Error bounds on the dipole moment μ_z of pyrrolidine

Pyrrolidine, C₄H₉N, has the SMILES C1CCNC1, whose order numbers its heavy atoms. The conformer taken has these (x, y, z) in Å and their images under x → −x: C1 (0.78, −0.17, −0.94), C3 (−1.16, 0.13, 0.53), N4 (0, −0.37, 1.28), H on C1 (1.20, 0.57, −1.62), H on C1 (1.16, −1.15, −1.24), H on C3 (−2.07, −0.39, 0.85), H on C3 (−1.33, 1.21, 0.66), H on N4 (0, −0.04, 2.24). Ĥ is the Coulomb Hamiltonian of 8 electrons (32 more are frozen) in 8 orbitals: 7a″² 11a′² 8a″² 12a′² of Hartree–Fock (RHF) in cc-pVDZ, and the span of their 4 most occupied MP2 natural virtuals. Its rounded integrals define a finite-basis problem, not the continuum one. Energies are in mEh, with totals counted from E(RHF) = −211.161 Eh. The Fock levels are 7a″ −476 (25% on H), 11a′ −467, 8a″ −455 (49% on H), 12a′ −366 (72% on N4), 9a″ 577, 13a′ 579, 10a″ 676 and 14a′ 884. Percentages are uncertified weights of orbitals on atoms (all H together) and, below, of vectors in excitations i → a of the RHF determinant (only the largest are listed).

ψ is the lowest of 900 ¹A′ states (in Cs), and A is the dipole moment μ_z, Σqz over all charges q, about the centre of nuclear charge (in D). Operators are projected on these states. Enclose ⟨A⟩ in ψ from the means E, a and standard deviations σ, Δ of Ĥ, A in trial states φ: configuration interaction with at most a given number of unpaired electrons, the seniority. A sharp floor under the second level may be used. Bounds are rounded outwards. Widths are taken from the printed bounds; other table entries, intermediate steps and diagnostics use unrounded values.

As an exception, ratios quoted in the text come from the printed numbers. Bounds on sin θ and the margin after ± are rounded up, and the worst-case cos θ down.

The one-electron matrix of A has the rounded eigenvalues −4.95, −4.32, −0.52, −0.1, 3.5, 3.71, 4.4, 5.13, and the frozen electrons add −6.65. Filling the unrounded ones from either end with 4 pairs gives A₋ = −26.5 ≤ A ≤ A₊ = 26.9. Shell by shell, RHF gives −6.650 (frozen electrons) + 2×2.313 (7a″) + 2×2.715 (11a′) + 2×3.022 (8a″) − 2×4.713 (12a′) ≈ 0.03. The determinant's Δ² = 2×2.18² (11a′ → 13a′) + 2×1.86² (7a″ → 10a″) + 2×1.04² (8a″ → 10a″) + 2×0.891² (7a″ → 9a″) + 2×0.551² (8a″ → 9a″) + 2×0.440² (12a′ → 13a′) + … ≈ 4.62², and its σ² = 194² is 27% 12a′² → 14a′², 24% 11a′² → 9a″² and 13% 7a″ 11a′ → 13a′ 10a″. The second ¹A′ level (94% 12a′ → 13a′), rounded down, is β = 638. A verified Cholesky factorization of Ĥ − β plus a rank-one term proves that only ψ lies below it (this step needs the whole matrix, and is not timed below).

Write ψ = φ cos θ + χ sin θ, with χ ⊥ φ. Any admixture of levels above β adds to the spread of φ's energy, so (Temple, Eckart) tan θ ≤ σ/(β − E), which for seniority 0 is 106.1/(638 + 16.1): at worst, sin θ = 0.1602 and cos θ = 0.9870. If B ⪰ 0 has mean b in φ, Cauchy–Schwarz gives ⟨B⟩ ≥ ⟨ψ|B|φ⟩²/b ≥ (b cos θ − Δ sin θ)²/b for a positive bracket (Weinhold). Here a = 0.04 and Δ = 4.511. For B = A + 26.5 the bracket is 26.54×0.9870 − 4.511×0.1602 = 25.47, so ⟨A⟩ ≥ −26.5 + 25.47²/26.54 ≈ −2.1. For B = 26.9 − A the bracket is 26.86×0.9870 − 4.511×0.1602 = 25.79, so ⟨A⟩ ≤ 26.9 − 25.79²/26.86 ≈ 2.2. Without Δ, the bound a ± (A₊ − A₋) sin θ = 0.04 ± 8.56 is 4.0 times as wide.

The same steps for each trial state, with the milliseconds taken to find it, give:
φ | dimension | ms | E | σ | a | Δ | sin θ ≤ | lower | upper
RHF | 1 | <0.1 | 0.0 | 194 | 0.03 | 4.62 | 0.291 | −4.8 | 4.8
seniority 0 | 70 | 0.4 | −16.1 | 106 | 0.04 | 4.51 | 0.161 | −2.1 | 2.2
seniority 2 | 310 | 4 | −17.5 | 94.5 | 0.06 | 4.47 | 0.143 | −1.8 | 1.9
seniority 4 | 766 | 38 | −22.8 | 3.90 | 0.06 | 4.28 | 0.00590 | 0.00 | 0.11
seniority 6 | 886 | 61 | −22.8 | 0.444 | 0.055 | 4.28 | 0.000672 | 0.049 | 0.062

The RHF value, 0.0251, is first excluded by seniority 6, and that proves that correlation in this space raises ⟨A⟩ by 0.023 to 0.037 D. ⟨A⟩ is positive, as seniority 6 is the first to prove. The width at seniority 6 is 43% of 0.0302, the distance from RHF's 0.0251 to the uncertified true 0.0553.

Diagonalization (uncertified) gives E₀ = −22.78 and ⟨A⟩ = 0.0553, and locates the slack. For some of the trial states, the table compares the bound on sin θ that an exact E₀ would allow with the true value, and then shows what the error χ is made of and how much it changes ⟨A⟩:
φ | E − E₀ | Eckart's √((E − E₀)/(β − E₀)) | true sin θ | χ | cosine of χ and (A − a)φ | linear term, sin 2θ ⟨χ, Aφ⟩ | ⟨A⟩ − a
seniority 0 | 6.7 | 0.11 | 0.064 | 98% doubles | 0.031 | 0.018 | 0.016
seniority 2 | 5.3 | 0.090 | 0.056 | 98% doubles | 0.0015 | 0.00074 | −0.00075
seniority 4 | 0.0058 | 0.0030 | 0.0015 | 90% triples | 0.010 | 0.00014 | 0.00013
seniority 6 | 6.0×10⁻⁵ | 0.00031 | 0.00013 | 99.7% quadruples | 8.8×10⁻⁵ | 1.0×10⁻⁷ | 1.0×10⁻⁷

At seniority 2, the bound on sin θ is 2.6 times the truth: it allows for an error only 661 above E₀, while the root-mean-square excitation is 1680. For seniority 2, (A − a)φ is 99% singles and χ mainly doubles, and taking the two as parallel overstates the linear term 670-fold.

With seniority 6's sin θ ≤ 0.000672, other observables are bounded too:
observable | range | RHF | a | Δ | lower | upper
occupation of 9a″, the number of electrons in that orbital | [0, 2] | 0 | 0.00915 | 0.132 | 0.00897 | 0.00933
electron repulsion, Σ1/r_ij over pairs of the 8 active electrons (in Eh) | [7.35, 11.37] | 7.9118 | 7.87061 | 0.368 | 7.87011 | 7.87111